Raising a lower bound one operator at a time: two C–H σ bonds and one lone pair of pyrrolidine with its C2–H9 bond stretched to 1.50 Å, with one electron removed

Pyrrolidine (C₄H₉N, SMILES C1CCNC1, with its heavy atoms numbered from the left), with its C2–H9 bond stretched from 1.09 to 1.50 Å. Bond lengths in Å: C1–H7 1.09. We keep 6 electrons in 5 localized RHF/6-31G orbitals, and freeze the other 34. Filled in the mean field: 1 = σ(C1–H7), 2 = σ(C2–H9), 3 = sp(N). Empty: 4 = σ*(C2–H9), 5 = σ*(C1–H7).

Let a_p and b_p remove an up and a down electron from orbital p, and E_pq = a_p†a_q + b_p†b_q. Then H = Σ h_pq E_pq + ½ Σ (pq|rs) (E_pq E_rs − δ_qr E_ps) is defined by these rounded integrals, with h_pq = h_qp and (pq|rs) = (qp|rs) = (rs|pq). Any others are set to zero. That can drop small repulsion integrals, apart from their mean field, which we add to h. With that and the rounding, this H is only a model of the active space. Energies are in millihartree.
h11 = −2109, h22 = −1779, h33 = −1850, h44 = −1348, h55 = −1232, h12 = 31, h13 = −2, h14 = −2, h15 = −81, h23 = −13, h24 = −116, h25 = 7, h34 = 1, h35 = −3, h45 = 18
(11|11) = 682, (11|22) = 207, (11|33) = 176, (11|44) = 218, (11|55) = 635, (22|22) = 553, (22|33) = 158, (22|44) = 543, (22|55) = 209, (33|33) = 721, (33|44) = 167, (33|55) = 175, (44|44) = 575, (44|55) = 219, (55|55) = 639
(14|14) = 2, (15|15) = 159, (24|24) = 161, (34|34) = 2
(11|13) = 4, (11|14) = 20, (11|15) = −4, (11|24) = 38, (11|25) = −12, (11|34) = 2, (11|35) = 2, (11|45) = 3, (22|12) = −2, (22|14) = −12, (22|15) = 27, (22|24) = −9, (22|25) = 11, (22|34) = 13, (22|45) = −2, (33|12) = −2, (33|15) = 16, (33|24) = 25, (33|34) = −25, (33|45) = 2, (44|12) = −3, (44|14) = −13, (44|15) = 29, (44|24) = 7, (44|25) = 11, (44|34) = 13, (55|13) = 3, (55|14) = 18, (55|15) = −7, (55|24) = 37, (55|25) = −11, (55|34) = 2, (55|45) = 3
(12|15) = −5, (12|24) = −6, (15|24) = 7, (15|25) = 2, (15|45) = 8, (23|24) = 6, (24|25) = −3, (24|34) = −2, (24|45) = 7

Here we take one electron away, and keep the same orbitals and geometry.

E₀ is the lowest energy of this finite-basis H for N↑ = 3 up and N↓ = 2 down electrons. Write u_p = a_p†a_p and d_p = b_p†b_p for the occupations. ⟨H⟩ is linear in the moments, the expectation values of normal-ordered products, which make up the reduced density matrices (RDMs). As H is real, we can take the state to be real, so that a product and its adjoint have the same moment. Minimizing ⟨H⟩ over all values of the moments that meet a chosen set of necessary conditions is a semidefinite program, and gives a lower bound (the variational 2-RDM method, or bootstrap).

The N-representability conditions that we impose are:
- Sum rules: ⟨(N↑ − 3)X⟩ = ⟨(N↓ − 2)X⟩ = 0, where X is 1, a_p†a_q or b_p†b_q.
- Box bounds: a product of occupations has a moment between 0 and 1, and any other moment is within ±0.5.
- ⟨A†A⟩ ≥ 0 for each single operator A that is a product of one or two creators or annihilators.
- The square O†O has ⟨O†O⟩ ≥ 0 for every real combination O of the operators in a chosen basis, so that their moment matrix ⟨A†B⟩ is positive semidefinite. It has a block for each way of changing N↑ and N↓: a†a (with b†b and 1), a†b, b†a, aa, ba, bb, a†a†, a†b†, b†b†, a, b, a† and b†. Complete blocks give the P (pair), Q (hole pair) and G (particle–hole) conditions.

This H is small enough to diagonalize, so we do that first. To make a trial state, we take the main kets of the exact lowest state, and optimize and round their amplitudes. This trial state, which we don't normalize, gives an upper bound. In its kets, pq creates the singlet pair a_p†b_q† + a_q†b_p†, pp creates a_p†b_p†, and a lone p creates a_p†.
ψ = 500|11 22 3⟩ − 101|11 33 2⟩ − 83|11 44 3⟩ − 46|22 55 3⟩ + 16|11 24 3⟩ − 11|11 22 4⟩ + 9|33 55 2⟩ + 8|11 33 4⟩ + 8|44 55 3⟩ + 6|15 22 3⟩ − 6|22 33 1⟩ − 4|11 34 2⟩ + 2|11 45 3⟩ − 2|15 33 2⟩ − 2|24 55 3⟩ − |15 24 3⟩
Its energy is U ≈ −6941.502. The orbitals hold 1.98, 1.91, 1.04, 0.05 and 0.02 electrons. By the gap we mean U minus the lower bound, and by a gain or loss a rise or fall of the lower bound. We also solve with complete blocks beforehand, and use that bound and E₀ to judge our progress and decide when to stop.

We start with the operators that come nearest to annihilating ψ, those whose ⟨A†A⟩ in ψ is under 0.3 times its average over all states with this number and spin:
Block a†a: all but the constant, u1, u2, u3, a4†a1, a4†a2, a4†a3, a5†a1, a5†a2, a5†a3, d1, d2, b3†b1, b3†b2, b4†b1, b4†b2, b5†b1 and b5†b2
Block a†b: all but a4†b1, a4†b2, a5†b1 and a5†b2
Block b†a: all but b3†a1, b3†a2, b3†a3, b4†a1, b4†a2, b4†a3, b5†a1, b5†a2 and b5†a3
Block aa: all but a2a1, a3a1 and a3a2
Block ba: all but b1a1, b2a1, b1a2, b2a2, b1a3 and b2a3
Block bb: all but b2b1 and b3b1
Block a†a†: all but a4†a5†
Block a†b†: all but a4†b3†, a4†b4†, a4†b5†, a5†b3†, a5†b4† and a5†b5†
Block b†b†: all but b3†b4†, b3†b5† and b4†b5†
Block a: a4, a5
Block b: b3, b4, b5
Block a†: a1†, a2†, a3†
Block b†: b1†, b2†
The bound is then −7384.

At each step we look for single operators or small groups that would rule out the current minimizer, and shortlist them, mainly by cheap estimates that use ψ. We try each candidate by solving again, and keep the one that raises the bound most per operator. Those that we show or work through are picked afterwards: the winner, and a sample that favours large gains and violations. Choices are made before rounding, and ties or very near ties are broken arbitrarily. Gains, losses and computed bounds follow from the rounded gaps, so a very small gain or loss shows as zero. Moments, matrix entries, weights and other diagnostics are each rounded from unrounded values, so they can disagree in the last digits, or show as zero when small. Numbers are computed in floating point unless they are called proved. Proved bounds are rounded outwards, and the windows between them come from the printed numbers. By the minimizer we mean the optimal moments, taken near their analytic centre if they aren't unique.

The dual solution is a certificate: it writes ⟨H⟩ as the bound plus nonnegative terms, such as weighted squares. A term's slack is its value in ψ, so the slacks add up to the gap and show where the bound, or ψ, falls short. In a tight certificate, an operator's square can therefore have a large weight only if the operator nearly annihilates ψ. A certificate's split into squares isn't unique, so squares that we quote in different places can come from different splits.

Step 1. The gap is 442. We try 31 candidates, and show 12.
Terms with most slack, taking at most one from each block: 318(0.5 + ⟨a1†b1†b5a5⟩) has 130; 322(0.5 + ⟨a2†b2†b4a4⟩) has 111.
(a) The minimizer has ⟨a2†b2†b3a4⟩ = −0.5 (−0.01 in ψ; coefficient 12 in ⟨H⟩, counting every term with this moment), ⟨d2a2†a4⟩ = 0.5 (0.03 in ψ; coefficient −18 in ⟨H⟩), ⟨b2†b3⟩ = 0.5 (0.19 in ψ; coefficient −26 in ⟨H⟩), ⟨d2⟩ = 1, ⟨d3⟩ = 0, ⟨u2d2⟩ = 1, ⟨u2d3⟩ = 0, ⟨u4d2⟩ = 0 and ⟨u2b2†b3⟩ = 0.5. For O = a2†b2 − a2†b3 + 0.7 a4†b2,
⟨O†O⟩ = [⟨d2⟩ − ⟨u2d2⟩] + [⟨d3⟩ − ⟨u2d3⟩] + 0.49[⟨d2⟩ − ⟨u4d2⟩] − 2[⟨b2†b3⟩ − ⟨u2b2†b3⟩] − 1.4⟨d2a2†a4⟩ + 1.4⟨a2†b2†b3a4⟩ = 0.00 + 0.00 + 0.49 + 0.00 − 0.70 − 0.70 = −0.91, against 0.40 in ψ.
Adding a4†b2 would constrain ⟨a2†b2†b4a4⟩, ⟨d2a3†a4⟩, ⟨d2a2†a4⟩, ⟨a2†b2†b3a4⟩ and 4 more, whose box-bound terms have slack 111 + 20 + 14 + 6 + 11 = 162. It gains 223.
(b) The minimizer has ⟨d1a1†a5⟩ = 0.5 (0.01 in ψ; coefficient −8 in ⟨H⟩), ⟨u5⟩ = 0, ⟨d1⟩ = 1 and ⟨u1u5⟩ = 0. For O = a1†a5 − 0.4 d1,
⟨O†O⟩ = [⟨u5⟩ − ⟨u1u5⟩] + 0.16⟨d1⟩ − 0.8⟨d1a1†a5⟩ = 0.00 + 0.16 − 0.40 = −0.24, against 0.16 in ψ.
Adding d1 would constrain ⟨d1a1†a5⟩, ⟨b1†b5⟩, ⟨d1b2†b4⟩, ⟨d1a2†a4⟩ and 2 more, whose box-bound terms have slack 4 + 3 + 3 + 2 + 3 = 15. It gains 113.
(c) The minimizer has ⟨u2b2†b4⟩ = 0.5 (0.04 in ψ; coefficient −18 in ⟨H⟩), ⟨u2d4⟩ = 0 and ⟨u2b3†b4⟩ = 0. For O = b3a2 + b4a2 − 0.7 b2a2,
⟨O†O⟩ = ⟨u2d3⟩ + ⟨u2d4⟩ + 0.49⟨u2d2⟩ + 2⟨u2b3†b4⟩ − 1.4⟨u2b2†b3⟩ − 1.4⟨u2b2†b4⟩ = 0.00 + 0.00 + 0.49 + 0.00 − 0.70 − 0.70 = −0.91, against 0.20 in ψ.
Adding b2a2 would constrain ⟨a2†b2†b4a4⟩, ⟨d2a2†a4⟩, ⟨a2†b2†b3a4⟩, ⟨u2b2†b4⟩ and 3 more, whose box-bound terms have slack 111 + 14 + 6 + 6 + 7 = 144. It gains 204.
Gains from other candidates: u2 → 113; u2, u3 and b5†b1 → 247; u3 → 113; a4†a2 → 173; d2 → 113; a5†b1 → 167; a4†a5† → 68; a5†b4† → 34; a1, a2 and a3 → 60.
We keep a4†b2, which moves an electron from σ(C2–H9) to σ*(C2–H9) and flips its spin. To see why a2†b4 and a4†b2 go together, note that a2†b4|11 44 3⟩ = −a4†b2|11 22 3⟩. These kets have amplitudes −83 and 500 in ψ, so they cancel in a2†b4 − 0.17 a4†b2. Its square averages to 0.00004 in ψ, against 0.026 for a2†b4 alone. The new certificate has a4†b2 in the square of a2†b4 − 0.22 a4†b2 + 0.16 a3†b2 − 0.15 a2†b2 + …, with weight 731, and its cross terms with a4†b2 supply all of the coefficient 322 of ⟨a2†b2†b4a4⟩ in ⟨H⟩.

In tables, O combines the new operators, and perhaps some already in the basis, so that its square has a negative average at the minimizer.

Step 2. The gap is 219.0. We try 32 candidates, and show 8.
Slack in each block or other part of the certificate, leaving out any that rounds to zero: box bounds 200, a†a 2, a†b 7, b†a 2, ba 2, bb 1, a†b† 5.
Terms with most slack: 318(0.5 + ⟨a1†b1†b5a5⟩) has 130.
The off-diagonal moments that lower the minimizer's energy most, relative to ψ, are ⟨a1†b1†b5a5⟩ = −0.5 (−0.09 in ψ; coefficient 318 in ⟨H⟩), ⟨a1†a5⟩ = 0.50 (0.01 in ψ; coefficient −162 in ⟨H⟩) and ⟨b1†b5⟩ = 0.50 (0.01 in ψ; coefficient −162 in ⟨H⟩).
The minimizer has ⟨u1b1†b5⟩ = 0.5 (0.01 in ψ; coefficient −8 in ⟨H⟩), ⟨a1†b1†b5a5⟩ = −0.5 (−0.09 in ψ; coefficient 318 in ⟨H⟩), ⟨u1d1⟩ = 0.96, ⟨u1d5⟩ = 0.00, ⟨u5d5⟩ = 0.00 and ⟨d5a1†a5⟩ = 0. For O = b5a1 − b5a5 − 0.7 b1a1,
⟨O†O⟩ = ⟨u1d5⟩ + ⟨u5d5⟩ + 0.49⟨u1d1⟩ − 2⟨d5a1†a5⟩ − 1.4⟨u1b1†b5⟩ + 1.4⟨a1†b1†b5a5⟩ = 0.00 + 0.00 + 0.47 + 0.00 − 0.70 − 0.70 = −0.93, against 0.35 in ψ.
Adding b1a1 would constrain ⟨a1†b1†b5a5⟩, ⟨u1b1†b5⟩, ⟨d1a1†a5⟩ and ⟨a1†b1†b4a4⟩, whose box-bound terms have slack 130 + 14 + 11 + 2 = 157. It gains 166.0.
Other candidates:
add | O | ⟨O†O⟩ | in ψ | gain
a5†a1 | b1†b5 + b2†b5 + 0.7 a5†a1 | −0.93 | 0.37 | 132.0
b4†b1 | b2†b5 + b4†b5 − 0.8 b4†b1 | −1.0 | 0.61 | 24.6
b5†b1 | a1†a5 − d5 + 0.7 b5†b1 | −0.92 | 0.36 | 111.4
a5†b1 | a1†b5 + a2†b5 − 0.7 a5†b1 | −0.93 | 0.37 | 135.8
a2a1 | a5a2 − a5a4 + 0.8 a2a1 | −1.0 | 0.61 | 18.5
a4†a5† | a1†a2† − a3†a4† − 0.8 a4†a5† | −1.0 | 0.61 | 19.8
a5†b5† | a1†b1† + a5†b1† + 0.7 a5†b5† | −0.92 | 0.35 | 159.0
We keep b1a1, which takes a pair from σ(C1–H7). Note that b5a5|22 55 3⟩ = b1a1|11 22 3⟩. These kets have amplitudes −46 and 500 in ψ, so they cancel in b5a5 + 0.092 b1a1. Its square averages to 0.000008 in ψ, against 0.0084 for b5a5 alone. The new certificate has b1a1 in the square of b5a5 + 0.16 b1a1 − 0.09 b5a1 − 0.09 b1a5 + …, with weight 987, and its cross terms with b1a1 supply all of the coefficient 318 of ⟨a1†b1†b5a5⟩ in ⟨H⟩.

Step 3. The gap is 53.0. We try 25 candidates, and show 10.
Off the diagonal, the energy is lowered most by ⟨a1†b1†b5a5⟩ = −0.15 (−0.09 in ψ; coefficient 318 in ⟨H⟩), ⟨d1a2†a5⟩ = 0.5 (0.00 in ψ; coefficient −24 in ⟨H⟩), ⟨a2†b2†b4a4⟩ = −0.187 (−0.155 in ψ; coefficient 322 in ⟨H⟩) and ⟨a1†a2†a5a4⟩ = 0.5 (0.00 in ψ; coefficient −14 in ⟨H⟩).
The minimizer has ⟨a1†b2†b5a5⟩ = −0.5 (0.00 in ψ; coefficient 4 in ⟨H⟩), ⟨u1⟩ = 0.98, ⟨u5⟩ = 0.04, ⟨u1d5⟩ = 0.00 and ⟨u5d2⟩ = 0.03. For O = b2†a5 − 0.4 b5†a1,
⟨O†O⟩ = [⟨u5⟩ − ⟨u5d2⟩] + 0.16[⟨u1⟩ − ⟨u1d5⟩] + 0.8⟨a1†b2†b5a5⟩ = 0.01 + 0.16 − 0.40 = −0.23, against 0.16 in ψ.
Adding b5†a1 would constrain ⟨a1†b2†b5a5⟩, whose box-bound term has slack 2. It gains 1.9.
Other candidates:
add | O | ⟨O†O⟩ | in ψ | gain
a4†a2 | a1†a5 − a4†a5 + 0.8 a4†a2 | −0.95 | 0.64 | 14.3
a5†a1 | a3†a1 − b2†b5 − 0.7 a5†a1 | −0.91 | 0.49 | 16.3
a5†a2 | a1†a4 + a3†a2 − 0.8 a5†a2 | −1.0 | 0.62 | 11.8
b4†b2 | a1†a5 − a2†a5 + 0.8 b4†b2 | −1.0 | 0.60 | 16.1
b5†b1 | a2†a4 + a2†a5 + 0.8 b5†b1 | −0.94 | 0.66 | 14.4
a5†b2 | a1†b4 + a3†b2 − 0.8 a5†b2 | −1.0 | 0.59 | 13.4
b2a1 | b4a5 + b5a5 + 0.8 b2a1 | −1.0 | 0.60 | 7.3
a4†b5† | a2†b1† + 0.4 a4†b5† | −0.21 | 0.15 | 4.7
b4†b5† | b1†b2† − 0.4 b4†b5† | −0.23 | 0.15 | 4.9
We keep a5†a1, which moves an electron from σ(C1–H7) to σ*(C1–H7). Note that b1†b5|22 55 3⟩ = a5†a1|11 22 3⟩. These kets have amplitudes −46 and 500 in ψ, so they cancel in b1†b5 + 0.092 a5†a1. Its square averages to 0.00017 in ψ, against 0.0085 for b1†b5 alone. The new certificate has a5†a1 in the square of b1†b5 + 0.21 a2†a4 + 0.21 b2†b4 + 0.2 a5†a1 + …, with weight 171, and its cross terms with a5†a1 supply all of the coefficient −14 of ⟨a1†a2†a5a4⟩ in ⟨H⟩.

Step 4. The gap is 36.7. We try 26 candidates, and show 9.
(a) The minimizer has ⟨a2†b1†b5a5⟩ = −0.5 (0.00 in ψ; coefficient 4 in ⟨H⟩), ⟨u2⟩ = 0.96, ⟨u5⟩ = 0.04, ⟨d1⟩ = 0.96, ⟨d5⟩ = 0.02, ⟨u2d1⟩ = 0.96 and ⟨u5d5⟩ = 0.02. For O = a2†b1† + 0.4 a5†b5†,
⟨O†O⟩ = [1 − ⟨u2⟩ − ⟨d1⟩ + ⟨u2d1⟩] + 0.16[1 − ⟨u5⟩ − ⟨d5⟩ + ⟨u5d5⟩] + 0.8⟨a2†b1†b5a5⟩ = 0.04 + 0.15 − 0.40 = −0.21, against 0.16 in ψ.
Adding a5†b5† would constrain ⟨a2†b1†b5a5⟩, whose box-bound term has slack 2.0. It gains 9.5.
(b) The minimizer has ⟨a2†b1†b5a4⟩ = −0.5 (0.00 in ψ; coefficient 14 in ⟨H⟩), ⟨u4⟩ = 0.03, ⟨u2d5⟩ = 0.02 and ⟨u4d1⟩ = 0.03. For O = b1†a4 − 0.4 b5†a2,
⟨O†O⟩ = [⟨u4⟩ − ⟨u4d1⟩] + 0.16[⟨u2⟩ − ⟨u2d5⟩] + 0.8⟨a2†b1†b5a4⟩ = 0.00 + 0.15 − 0.40 = −0.25, against 0.15 in ψ.
Adding b5†a2 would constrain ⟨a2†b1†b5a4⟩ and ⟨a2†b1†b5a5⟩, whose box-bound terms have slack 7.0 + 2.0 = 9.0. It gains 8.0.
(c) The minimizer has ⟨u2b1†b3⟩ = −0.141 (0.01 in ψ; coefficient 0 in ⟨H⟩), ⟨d3⟩ = 0.040, ⟨d1d3⟩ = 0.021, ⟨d2d3⟩ = 0.016, ⟨u2b2†b3⟩ = 0.11 and ⟨d3b1†b2⟩ = −0.009. For O = b1†b3 − 0.8 b2†b3 + 0.2 u2,
⟨O†O⟩ = [⟨d3⟩ − ⟨d1d3⟩] + 0.64[⟨d3⟩ − ⟨d2d3⟩] + 0.04⟨u2⟩ + 1.6⟨d3b1†b2⟩ + 0.4⟨u2b1†b3⟩ − 0.32⟨u2b2†b3⟩ = 0.019 + 0.015 + 0.038 − 0.014 − 0.056 − 0.035 = −0.033, against 0.0045 in ψ.
Adding u2 gains 1.0.
Gains from other candidates: b4†b1 → 6.0; b4†b2 → 11.7; b5†b1 → 15.1; b5†b2 → 6.0; a4†b1 → 6.7; b1a2 → 7.8.
We keep b5†b1, which moves an electron from σ(C1–H7) to σ*(C1–H7).

If a square averages to −v at the minimizer, forcing it up to zero should raise the bound by about kv²/2, where k is its stiffness. A new operator often gains more than that, since it allows other squares too. One extra solve gives the stiffness of every square: 1/k = gᵀ(∇²Φ)⁻¹g, where g is the gradient of that average with respect to the independent moments, and Φ = −μ Σ log det is the interior-point solver's barrier, summed over the blocks and scalar inequalities, at the central path's point with μ = gap/200. These estimates can be a poor guide, so we leave them out at steps where box bounds account for much of the gap.

Step 5. The gap is 21.55. We try 25 candidates, and show 9.
Terms with most slack: the square of a1†b1† − 0.1 a2†b2† + 0.08 a2†b4† + 0.06 a4†b1† + … with weight 426 has 3.7; the square of b1†b5 + 0.92 a2†a4 + 0.83 b2†b4 + 0.63 a3†a2 + … with weight 34 has 3.6; the square of b5a5 + 0.16 b1a1 − 0.08 b1a5 − 0.07 b5a1 + … with weight 802 has 3.5.
(a) The minimizer has ⟨a2†b2†b4a5⟩ = 0.5 (0.00 in ψ; coefficient −6 in ⟨H⟩), ⟨u2d2⟩ = 0.90 and ⟨u5d4⟩ = 0.03. For O = b4a5 − 0.5 b2a2,
⟨O†O⟩ = ⟨u5d4⟩ + 0.25⟨u2d2⟩ − ⟨a2†b2†b4a5⟩ = 0.03 + 0.23 − 0.50 = −0.24, against 0.23 in ψ.
Adding b2a2 would give the enlarged matrix the lowest eigenvalue −0.23, whose eigenvector's square has stiffness 570, which suggests a gain of 15. It gains 7.20.
(b) The minimizer has ⟨u1d1⟩ = 0.932 (0.99 in ψ), ⟨u1⟩ = 0.975, ⟨u5⟩ = 0.04, ⟨d1⟩ = 0.957, ⟨d5⟩ = 0.02, ⟨u5d5⟩ = 0.02 and ⟨a1†b1†b5a5⟩ = −0.145. For O = a1†b1† + 0.1 a5†b5†,
⟨O†O⟩ = [1 − ⟨u1⟩ − ⟨d1⟩ + ⟨u1d1⟩] + 0.01[1 − ⟨u5⟩ − ⟨d5⟩ + ⟨u5d5⟩] + 0.2⟨a1†b1†b5a5⟩ = 0.0000 + 0.0096 − 0.0290 = −0.0194, against 0.0001 in ψ.
Adding a5†b5† would give eigenvalue −0.022 and stiffness 21000, so we expect 5.1. It gains 7.47.
(c) The minimizer has ⟨b1†b3⟩ = −0.112 (0.01 in ψ; coefficient −4 in ⟨H⟩), ⟨d2d3⟩ = 0.019 (0.000 in ψ), ⟨d3⟩ = 0.040, ⟨d1d3⟩ = 0.019, ⟨b2†b3⟩ = 0.102 and ⟨d3b1†b2⟩ = −0.008. For O = b1†b3 − 0.9 b2†b3 + 0.2,
⟨O†O⟩ = [⟨d3⟩ − ⟨d1d3⟩] + 0.81[⟨d3⟩ − ⟨d2d3⟩] + 0.04 + 1.8⟨d3b1†b2⟩ + 0.4⟨b1†b3⟩ − 0.36⟨b2†b3⟩ = 0.0210 + 0.0170 + 0.0400 − 0.0144 − 0.0448 − 0.0367 = −0.0179, against 0.0043 in ψ.
Adding the constant would give eigenvalue −0.022 and stiffness 750, so we expect 0.18. It gains 0.83.
Gains from other candidates: u2 → 0.88; b4†b2 → 5.34; a4†b1 → 0.43; a5†b2 → 3.70; b4†a2 → 3.68; a5†b3† → 0.24.
We keep a5†b5†, which puts a pair into σ*(C1–H7). Note that a1†b1†|22 55 3⟩ = a5†b5†|11 22 3⟩. These kets have amplitudes −46 and 500 in ψ, so they cancel in a1†b1† + 0.092 a5†b5†. Its square averages to 0.000009 in ψ, against 0.0084 for a1†b1† alone. The new certificate has a5†b5† in the square of a1†b1† + 0.11 a5†b5† + 0.05 a4†b1† + …, with weight 532, and its cross terms with a5†b5† supply 116 of the coefficient 318 of ⟨a1†b1†b5a5⟩ in ⟨H⟩.

Step 6. The gap is 14.08. We try 25 candidates, and show 8.
Terms with most slack: the square of a2†a4 + 0.91 b2†b4 + 0.85 a3†a2 + 0.53 b1†b5 + … with weight 38 has 3.3; 6.0(0.5 − ⟨a2†b2†b4a5⟩) has 3.0.
(a) The minimizer has ⟨a2†b2†b4a5⟩ = 0.5 (0.00 in ψ; coefficient −6 in ⟨H⟩), ⟨d2⟩ = 0.94, ⟨d4⟩ = 0.04, ⟨u2d4⟩ = 0.00 and ⟨u5d2⟩ = 0.04. For O = a2†b4 + 0.5 a5†b2,
⟨O†O⟩ = [⟨d4⟩ − ⟨u2d4⟩] + 0.25[⟨d2⟩ − ⟨u5d2⟩] − ⟨a2†b2†b4a5⟩ = 0.04 + 0.23 − 0.50 = −0.23, against 0.25 in ψ.
Adding a5†b2 would give eigenvalue −0.23 and stiffness 520, so we expect 14. It gains 3.42.
(b) The minimizer has ⟨u2d2⟩ = 0.91 and ⟨u5d4⟩ = 0.03. For O = b4a5 − 0.5 b2a2,
⟨O†O⟩ = ⟨u5d4⟩ + 0.25⟨u2d2⟩ − ⟨a2†b2†b4a5⟩ = 0.03 + 0.23 − 0.50 = −0.24, against 0.23 in ψ.
Adding b2a2 would give eigenvalue −0.23 and stiffness 810, so we expect 21, except that a gain can't exceed the gap. It gains 7.78.
(c) The minimizer has ⟨u5⟩ = 0.04, ⟨u2u5⟩ = 0.02 and ⟨d2d4⟩ = 0. For O = a2†a5 − 0.4 b4†b2,
⟨O†O⟩ = [⟨u5⟩ − ⟨u2u5⟩] + 0.16[⟨d2⟩ − ⟨d2d4⟩] − 0.8⟨a2†b2†b4a5⟩ = 0.02 + 0.15 − 0.40 = −0.23, against 0.15 in ψ.
Adding b4†b2 would give eigenvalue −0.24 and stiffness 630, so we expect 18, except that a gain can't exceed the gap. It gains 5.57.
Gains from other candidates: u2 → 0.88; d1 → 0.79; a4†b1 → 0.31; b4†a1 → 0.26; b4†a2 → 3.82.
We keep b2a2, which takes a pair from σ(C2–H9). Note that b4a4|11 44 3⟩ = b2a2|11 22 3⟩. These kets have amplitudes −83 and 500 in ψ, so they cancel in b4a4 + 0.17 b2a2. Its square averages to 0.00004 in ψ, against 0.026 for b4a4 alone. The new certificate has b2a2 in the square of b4a4 + 0.2 b2a2 − 0.16 b2a4 − 0.13 b4a2 + …, with weight 721, and its cross terms with b2a2 supply 283 of the coefficient 322 of ⟨a2†b2†b4a4⟩ in ⟨H⟩.

Step 7. The gap is 6.30. We try 26 candidates, and show 8.
Slack by part: a†a 3.2, a†b 1.4, b†a 0.5, ba 0.4, a†b† 0.7, b†b† 0.1.
Terms with most slack: the square of a3†a2 + 0.84 a2†a4 + 0.74 b2†b4 + 0.54 b1†b5 + … with weight 66 has 2.6; the square of a1†b2 + 0.1 a5†b4 + 0.07 a1†b5 + 0.05 a1†b4 + … with weight 161 has 1.3.
(a) The minimizer has ⟨u3b1†b3⟩ = −0.123 (0.01 in ψ; coefficient 0 in ⟨H⟩), ⟨u3⟩ = 1.00, ⟨d3⟩ = 0.059, ⟨d1d3⟩ = 0.053, ⟨d2d3⟩ = 0.00, ⟨u3b2†b3⟩ = 0.20 and ⟨d3b1†b2⟩ = −0.014. For O = b1†b3 − 0.7 b2†b3 + 0.3 u3,
⟨O†O⟩ = [⟨d3⟩ − ⟨d1d3⟩] + 0.49[⟨d3⟩ − ⟨d2d3⟩] + 0.09⟨u3⟩ + 1.4⟨d3b1†b2⟩ + 0.6⟨u3b1†b3⟩ − 0.42⟨u3b2†b3⟩ = 0.006 + 0.029 + 0.090 − 0.020 − 0.074 − 0.084 = −0.053, against 0.034 in ψ.
Adding u3 would give eigenvalue −0.042 and stiffness 260, so we expect 0.23. It gains 0.69.
(b) The minimizer has ⟨a1†b2†b4a5⟩ = −0.11 (0.00 in ψ; coefficient 14 in ⟨H⟩). For A = b2†b4, B = b1†b5, C = a4†a2 and D = a5†a1,
⟨A†A⟩ = ⟨d4⟩ − ⟨d2d4⟩ = 0.030
⟨A†B⟩ = −⟨b1†b4†b5b2⟩ = 0.012, ⟨B†B⟩ = ⟨d5⟩ − ⟨d1d5⟩ = 0.012
⟨A†C⟩ = ⟨a2†b2†b4a4⟩ = −0.158, ⟨B†C⟩ = ⟨a2†b1†b5a4⟩ = −0.049, ⟨C†C⟩ = ⟨u2⟩ − ⟨u2u4⟩ = 0.97
⟨A†D⟩ = ⟨a1†b2†b4a5⟩ = −0.112, ⟨B†D⟩ = ⟨a1†b1†b5a5⟩ = −0.105, ⟨C†D⟩ = −⟨a1†a4†a5a2⟩ = 0.01, ⟨D†D⟩ = ⟨u1⟩ − ⟨u1u5⟩ = 0.99
So O = A + 0.7B + 0.2C + 0.2D has ⟨O†O⟩ = −0.019, against 0.023 in ψ.
Adding a4†a2 would give eigenvalue −0.019 and stiffness 2000, so we expect 0.36. It gains 1.64.
Gains from other candidates: d2 → 0.66; b3†b2 → 0.82; b4†b2 → 1.58; a5†b2 → 0.57; b2a1 → 0.67; b3†b5† → 0.34.
We keep a4†a2, which moves an electron from σ(C2–H9) to σ*(C2–H9).

Step 8. The gap is 4.66. We try 26 candidates, and show 6.
Off the diagonal, the energy is lowered most by ⟨a1†b1†b5a5⟩ = −0.105 (−0.091 in ψ; coefficient 318 in ⟨H⟩), ⟨b2†b4⟩ = 0.040 (0.032 in ψ; coefficient −232 in ⟨H⟩) and ⟨u1b1†b3⟩ = −0.18 (0.01 in ψ; coefficient 8 in ⟨H⟩).
add | lowest eigenvector of the enlarged matrix | eigenvalue −v | eigenvector's square in ψ | k | kv²/2 | gain
b3†b2 | 0.7 b1†b2 + 0.5 d3 − 0.4 a1†a5 − 0.3 b3†b2 + … | −0.074 | 0.037 | 150 | 0.41 | 0.98
b3†a1 | 0.7 b1†a1 − 0.5 b2†a1 + 0.4 b2†a5 − 0.3 b3†a1 + … | −0.070 | 0.040 | 140 | 0.34 | 0.59
b1a2 | 0.9 b3a2 − 0.4 b1a5 − 0.2 b2a2 + 0.2 b1a2 + … | −0.022 | 0.031 | 300 | 0.07 | 0.30
a4†b4† | a2†b2† + 0.2 a2†b3† + 0.2 a4†b4† − 0.07 a2†b1† + … | −0.012 | 0.0003 | 2700 | 0.19 | 2.47
b3†b4† | 0.8 b1†b4† − 0.6 b2†b4† − 0.3 b3†b4† + 0.05 b2†b3† + … | −0.059 | 0.029 | 150 | 0.26 | 0.44
b1, b2 | b3 − 0.2 b2 + 0.2 b1 − 0.1 b4 + … | −0.015 | 0.031 | 350 | 0.04 | 0.06
We keep a4†b4†, which puts a pair into σ*(C2–H9).

Step 9. The gap is 2.190. We try 26 candidates, and show 10.
(a) The minimizer has ⟨d2b1†b3⟩ = −0.12 (0.01 in ψ; coefficient 0 in ⟨H⟩), ⟨d1d2⟩ = 0.91, ⟨d1d3⟩ = 0.05, ⟨d2d3⟩ = 0.001, ⟨d1b2†b3⟩ = 0.20 and ⟨d3b1†b2⟩ = −0.009. For O = b3b2 + 0.7 b3b1 − 0.3 b2b1,
⟨O†O⟩ = ⟨d2d3⟩ + 0.49⟨d1d3⟩ + 0.09⟨d1d2⟩ + 1.4⟨d3b1†b2⟩ + 0.6⟨d2b1†b3⟩ − 0.42⟨d1b2†b3⟩ = 0.001 + 0.025 + 0.082 − 0.013 − 0.072 − 0.084 = −0.061, against 0.027 in ψ.
Adding b2b1 and b3b1 would give eigenvalue −0.045 and stiffness 220, so we expect 0.22. They gain 0.599, and separately they gain 0.253 and 0.070.
(b) The minimizer has ⟨b1†b3⟩ = −0.115 (0.01 in ψ; coefficient −4 in ⟨H⟩), ⟨d1⟩ = 0.99, ⟨d3⟩ = 0.054 and ⟨d1d3⟩ = 0.051. For O = b1†b3 − 0.7 b2†b3 + 0.3 d1,
⟨O†O⟩ = [⟨d3⟩ − ⟨d1d3⟩] + 0.49[⟨d3⟩ − ⟨d2d3⟩] + 0.09⟨d1⟩ + 1.4⟨d3b1†b2⟩ + 0.6⟨b1†b3⟩ − 0.42⟨d1b2†b3⟩ = 0.003 + 0.026 + 0.089 − 0.013 − 0.069 − 0.084 = −0.048, against 0.034 in ψ.
Adding d1 would give eigenvalue −0.046 and stiffness 310, so we expect 0.33. It gains 0.984.
Gains from other candidates: u1 → 0.959; u2 → 0.959; d2 → 0.922; b3†b2 → 0.577; b4†b2 → 0.456; b3†a1 → 0.382; b2a1 → 0.361; b2b1 → 0.253.
We keep d1, which counts the down electrons in σ(C1–H7).

Step 10. The gap is 1.206. We try 26 candidates, and show 9.
Slack by part: a†a 0.59, a†b 0.11, ba 0.16, bb 0.03, a†a† 0.05, a†b† 0.27.
Terms with most slack: the square of b2†b4 + 0.22 b3†b4 + 0.17 a4†a2 + 0.14 a2†a4 + … with weight 217 has 0.33; the square of a2†b2† − 0.41 a5†b1† + 0.33 a1†b5† − 0.31 a2†b4† + … with weight 219 has 0.12; the square of a3†b2 + 0.94 a2†b3 − 0.91 a1†b2 + 0.75 a2†b4 + … with weight 10 has 0.07.
(a) The minimizer has ⟨a1†b2†b4a5⟩ = −0.026 (−0.002 in ψ; coefficient 14 in ⟨H⟩). For A = a1†a5, B = a2†a4, C = b4†b2 and D = b5†b1,
⟨A†A⟩ = ⟨u5⟩ − ⟨u1u5⟩ = 0.0089
⟨A†B⟩ = −⟨a1†a4†a5a2⟩ = 0.0001, ⟨B†B⟩ = ⟨u4⟩ − ⟨u2u4⟩ = 0.0282
⟨A†C⟩ = ⟨a1†b2†b4a5⟩ = −0.026, ⟨B†C⟩ = ⟨a2†b2†b4a4⟩ = −0.154, ⟨C†C⟩ = ⟨d2⟩ − ⟨d2d4⟩ = 0.92
⟨A†D⟩ = ⟨a1†b1†b5a5⟩ = −0.093, ⟨B†D⟩ = ⟨a2†b1†b5a4⟩ = −0.006, ⟨C†D⟩ = −⟨b1†b4†b5b2⟩ = 0.00, ⟨D†D⟩ = ⟨d1⟩ − ⟨d1d5⟩ = 0.99
So O = A + 0.7B + 0.15C + 0.1D has ⟨O†O⟩ = −0.0061, against 0.0022 in ψ.
Adding b4†b2 would give eigenvalue −0.010 and stiffness 290, so we expect 0.015. It gains 0.339.
(b) The minimizer has ⟨a1†b2†b4a5⟩ = −0.026 (−0.002 in ψ; coefficient 14 in ⟨H⟩), ⟨u1b2†b3⟩ = 0.196 (0.186 in ψ; coefficient 0 in ⟨H⟩), ⟨u1d2⟩ = 0.92, ⟨u1d3⟩ = 0.044, ⟨u5d4⟩ = 0.002 and ⟨a1†b3†b4a5⟩ = 0.0008. For O = b4a5 − 0.9 b3a1 + 0.2 b2a1,
⟨O†O⟩ = ⟨u5d4⟩ + 0.81⟨u1d3⟩ + 0.04⟨u1d2⟩ − 1.8⟨a1†b3†b4a5⟩ + 0.4⟨a1†b2†b4a5⟩ − 0.36⟨u1b2†b3⟩ = 0.0020 + 0.0356 + 0.0368 − 0.0014 − 0.0104 − 0.0706 = −0.0080, against 0.0011 in ψ.
Adding b2a1 would give eigenvalue −0.0067 and stiffness 1600, so we expect 0.036. It gains 0.089.
Gains from other candidates: u1 → 0.073; u2 → 0.174; b3†a2 → 0.000; b3†a2 and b5†a1 → 0.017; a2a1 → 0.039; a4†a5† → 0.073; a5†b4† → 0.109.
We keep b4†b2, which moves an electron from σ(C2–H9) to σ*(C2–H9).

Step 11. The gap is 0.867. We try 29 candidates, and show 6.
Terms with most slack: the square of a2†b2† + 0.38 a1†b5† − 0.38 a5†b1† + 0.31 a3†b3† + … with weight 210 has 0.12; the square of b1†b5 + 0.96 a1†a5 − 0.16 b2†b4 + 0.15 d5 + … with weight 283 has 0.09.
Off the diagonal, the energy is lowered most by ⟨d1a2†a5⟩ = 0.022 (0.000 in ψ; coefficient −24 in ⟨H⟩), ⟨d1a1†a4⟩ = −0.010 (0.000 in ψ; coefficient 40 in ⟨H⟩) and ⟨u1b2†b5⟩ = 0.017 (0.000 in ψ; coefficient −24 in ⟨H⟩).
add | eigenvector | −v | in ψ | k | kv²/2 | gain
u2 | 0.5 u2 + 0.5 d4 − 0.5 d1 − 0.2 u5 + … | −0.0019 | 0.00081 | 26000 | 0.047 | 0.115
d2 | 0.6 d4 + 0.4 d2 − 0.3 d1 − 0.3 u4 + … | −0.0014 | 0.0010 | 53000 | 0.052 | 0.087
b5†b2 | 0.6 b5†b3 + 0.4 d5 − 0.3 u5 − 0.1 b5†b2 + … | −0.0020 | 0.0012 | 2800 | 0.006 | 0.024
b3†a2 | 0.7 b2†a2 + 0.5 b1†a5 − 0.3 b1†a2 + 0.1 b3†a2 + … | −0.0031 | 0.0032 | 1.6 | <0.001 | 0.000
b3†a2, b5†a1 | 0.8 b1†a5 + 0.6 b2†a2 − 0.2 b1†a2 + 0.2 b4†a4 + … | −0.0066 | 0.00036 | 1.1 | <0.001 | 0.013
b2b1, b3b1 | 0.7 b3b1 + 0.6 b3b2 + 0.4 b5b1 − 0.1 b2b1 + … | −0.0042 | 0.00028 | 6100 | 0.054 | 0.145
We keep u2, which counts the up electrons in σ(C2–H9).

Step 12. The gap is 0.752. We try 27 candidates, and show 10.
add | eigenvector | −v | in ψ | k | kv²/2 | gain
b3†b2 | 0.6 d3 − 0.5 a1†a5 − 0.4 b1†b5 − 0.1 b3†b2 + … | −0.0041 | 0.0019 | 21 | <0.001 | 0.024
a4†b1 | 0.7 a3†b1 + 0.5 a4†b4 + 0.3 a3†b2 − 0.03 a4†b1 + … | −0.00078 | 0.00057 | 810 | <0.001 | 0.028
b3†a2 | 0.7 b2†a2 + 0.6 b1†a5 + 0.1 b3†a2 + 0.1 b2†a4 + … | −0.0055 | 0.0032 | 0.93 | <0.001 | 0.000
b3†a2, b5†a1 | 0.8 b1†a5 + 0.6 b2†a2 + 0.1 b3†a2 + 0.09 b1†a4 + … | −0.0092 | 0.00021 | 0.84 | <0.001 | 0.023
a2a1 | a5a1 + 0.1 a4a2 + 0.06 a4a1 − 0.03 a2a1 + … | −0.00060 | 0.00065 | 130000 | 0.023 | 0.048
b2b1 | 0.7 b3b2 − 0.6 b5b1 + 0.4 b4b2 + 0.04 b2b1 + … | −0.0011 | 0.00082 | 30000 | 0.018 | 0.068
b2b1, b3b1 | 0.7 b3b1 + 0.5 b3b2 + 0.4 b5b1 + 0.2 b5b3 + … | −0.0037 | 0.00033 | 3400 | 0.023 | 0.146
b3b1 | 0.8 b3b2 + 0.5 b4b2 + 0.2 b3b1 − 0.2 b5b1 + … | −0.0017 | 0.0010 | 29000 | 0.042 | 0.084
a4†b3† | 0.6 a1†b1† + 0.6 a4†b2† − 0.4 a3†b3† + 0.1 a4†b3† + … | −0.0021 | 0.00036 | 8.7 | <0.001 | 0.097
a5†b4† | 0.7 a2†b4† − 0.4 a2†b2† + 0.4 a5†b1† + 0.03 a5†b4† + … | −0.00076 | 0.0011 | 1100 | <0.001 | 0.066
We keep a4†b3†, which puts a pair into sp(N) and σ*(C2–H9). The new certificate has a4†b3† in the square of a3†b3† − 0.41 a2†b2† − 0.35 a3†b4† − 0.21 a4†b2† − 0.07 a4†b3† + …, with weight 247, and its cross terms with a4†b3† supply −7.3 of the coefficient −26 of ⟨b2†b3⟩ in ⟨H⟩.

Step 13. The gap is 0.655. We try 26 candidates, and show 10.
(a) The minimizer has ⟨a2†b1†b2a5⟩ = 0.011 (0.000 in ψ; coefficient 0 in ⟨H⟩). For A = b2†a2, B = b1†a5 and C = b3†a2,
⟨A†A⟩ = ⟨u2⟩ − ⟨u2d2⟩ = 0.0460
⟨A†B⟩ = −⟨a2†b1†b2a5⟩ = −0.0106, ⟨B†B⟩ = ⟨u5⟩ − ⟨u5d1⟩ = 0.009
⟨A†C⟩ = −⟨u2b2†b3⟩ = −0.198, ⟨B†C⟩ = −⟨a2†b1†b3a5⟩ = 0, ⟨C†C⟩ = ⟨u2⟩ − ⟨u2d3⟩ = 0.93
So O = A + 0.8B + 0.2C has ⟨O†O⟩ = −0.0072, against 0.0071 in ψ.
Adding b3†a2 would give eigenvalue −0.0059 and stiffness 0.79, so we expect less than 0.001. It gains 0.000. The new minimizer satisfies this square mainly by moving ⟨a2†b1†b3a5⟩ from 0 to −0.049.
(b) The minimizer has ⟨u1a2†a5⟩ = 0.025 (0.000 in ψ; coefficient −14 in ⟨H⟩), ⟨u1u2⟩ = 0.97 and ⟨u1u5⟩ = 0.00005. For O = a5a1 − 0.03 a2a1,
⟨O†O⟩ = ⟨u1u5⟩ + 0.0009⟨u1u2⟩ − 0.06⟨u1a2†a5⟩ = 0.00005 + 0.00087 − 0.00150 = −0.00058, against 0.00087 in ψ.
Adding a2a1 would give eigenvalue −0.00067 and stiffness 130000, so we expect 0.029. It gains 0.065.
(c) The minimizer has ⟨a2†a5⟩ = 0.025 (0.000 in ψ; coefficient 14 in ⟨H⟩) and ⟨u4⟩ = 0.0279 (0.0274 in ψ). For A = a2†a4† and B = a4†a5†,
⟨A†A⟩ = 1 − ⟨u2⟩ − ⟨u4⟩ + ⟨u2u4⟩ = 0.00005
⟨A†B⟩ = ⟨a2†a5⟩ − ⟨u4a2†a5⟩ = 0.025, ⟨B†B⟩ = 1 − ⟨u4⟩ − ⟨u5⟩ + ⟨u4u5⟩ = 0.97
So O = A − 0.03B has ⟨O†O⟩ = −0.00058, against 0.00087 in ψ.
Adding a4†a5† would give eigenvalue −0.00090 and stiffness 100000, so we expect 0.041. It gains 0.079.
Gains from other candidates: u1 → 0.033; a4†a3 → 0.008; b5†b2 → 0.063; b3†a2 and b5†a1 → 0.020; b5†a2 → 0.044; b2b1 and b3b1 → 0.116; b3b1 → 0.054.
We keep a4†a5†, which puts a pair into σ*(C2–H9) and σ*(C1–H7).

Step 14. The gap is 0.576. We try 26 candidates, and show 6.
Slack by part: a†a 0.19, a†b 0.04, b†a 0.01, ba 0.11, bb 0.03, a†a† 0.05, a†b† 0.15.
Terms with most slack: the square of d5 − 0.97 u2 + 0.91 d1 + 0.8 b1†b5 + … with weight 62 has 0.09; the square of a2†b2† − 0.62 a1†b1† + 0.33 a3†b4† + 0.27 a1†b5† + … with weight 172 has 0.06.
Off the diagonal, the energy is lowered most by ⟨u1b2†b5⟩ = 0.015 (0.000 in ψ; coefficient −24 in ⟨H⟩), ⟨u2b1†b4⟩ = 0.015 (0.000 in ψ; coefficient −24 in ⟨H⟩), ⟨b1†b2⟩ = −0.008 (−0.002 in ψ; coefficient 62 in ⟨H⟩) and ⟨d1b2†b5⟩ = 0.015 (0.000 in ψ; coefficient −14 in ⟨H⟩).
add | eigenvector | −v | in ψ | k | kv²/2 | gain
b5†b2 | 0.8 b5†b3 + 0.3 d5 + 0.2 b1†b3 − 0.2 b5†b2 + … | −0.0039 | 0.00089 | 2700 | 0.021 | 0.072
a4†b1 | 0.7 a4†b4 + 0.5 a4†b3 + 0.4 a3†b1 − 0.03 a4†b1 + … | −0.00064 | 0.00087 | 35000 | 0.007 | 0.015
b3†a2 | 0.8 b2†a2 + 0.6 b1†a5 + 0.2 b2†a4 + 0.2 b3†a2 + … | −0.0066 | 0.0030 | 0.70 | <0.001 | 0.000
b2a1 | 0.8 b3a1 + 0.5 b5a1 + 0.2 b5a4 − 0.2 b2a1 + … | −0.0045 | 0.00093 | 2900 | 0.029 | 0.065
b3b1 | 0.8 b3b2 + 0.5 b4b2 + 0.2 b3b1 − 0.1 b5b1 + … | −0.0014 | 0.00077 | 31000 | 0.030 | 0.064
b3†b4† | 0.9 b1†b5† + 0.4 b2†b4† − 0.3 b1†b4† + 0.07 b3†b4† + … | −0.00018 | 0.00094 | 110000 | 0.002 | 0.003
We keep b5†b2, which moves an electron from σ(C2–H9) to σ*(C1–H7).

With 14 operators added, the bound is −6942.006 and the gap is 0.504. We stop here, because little is left to gain in this way.

To judge what completing one block would gain, we can add up kv²/2 over the negative eigenvectors that it would have at the last minimizer:
block | lowest eigenvalue | Σ kv²/2 | gain
a†a | −0.0019 | 0.001 | 0.168
a†b | −0.0011 | <0.001 | 0.022
b†a | −0.010 | <0.001 | 0.045
aa | 0 | 0 | 0.000
ba | −0.0013 | <0.001 | 0.056
bb | −0.0023 | 0.030 | 0.071
a†b† | −0.0019 | 0.001 | 0.038
b†b† | −0.00017 | 0.001 | 0.002
Completing every block, which gives all of P, Q and G, would leave a gap of 0.243. Adding the T1 and T2 conditions as well, ⟨O†O + OO†⟩ ≥ 0 for every cubic O, would leave 0.155.

To see which of the first 13 choices still matter, we take each out of the final basis in turn:
operators | gain when added | loss if removed now
a4†b2 | 223 | 0.017
b1a1 | 166.0 | 0.969
a5†a1 | 16.3 | 0.406
b5†b1 | 15.1 | 0.487
a5†b5† | 7.47 | 2.266
b2a2 | 7.78 | 1.446
a4†a2 | 1.64 | 0.504
a4†b4† | 2.47 | 1.037
d1 | 0.984 | 0.178
b4†b2 | 0.339 | 0.272
u2 | 0.115 | 0.177
a4†b3† | 0.097 | 0.124
a4†a5† | 0.079 | 0.088

The sum-of-squares certificate for the conditions that we chose, rounded to rational numbers and verified in exact arithmetic, proves E₀ ≥ −6942.007. These are some of its main squares:
weight | operator | slack
475 | b1†b5 + 0.85 a1†a5 + 0.09 a5†a1 + 0.08 b5†b1 + … | 0.05
473 | b4a4 + 0.17 b2a2 + 0.15 b4a2 − 0.09 b2a4 + … | 0.02
427 | b5a5 − 0.12 b1a5 + 0.09 b1a1 + … | 0.01
394 | a1†b1† + 0.09 a5†b5† − 0.05 a1†b5† + 0.04 a4†b1† + … | 0.02
320 | a2†b2† + 0.16 a2†b3† + 0.16 a4†b4† − 0.11 a2†b4† + … | 0.03
74 | u2 − 0.96 d5 − 0.94 d1 + 0.47 d4 + … | 0.08
Since b1†b5 takes an electron from the nearly empty σ*(C1–H7), it nearly annihilates ψ, and its square averages to only 0.0085 there.

With the trial state, we have proved −6942.007 ≤ E₀ ≤ −6941.502, a window of 0.505. Our earlier diagonalization gave E₀ ≈ −6941.657, so the lower bound is off by 0.350 and the upper by 0.155.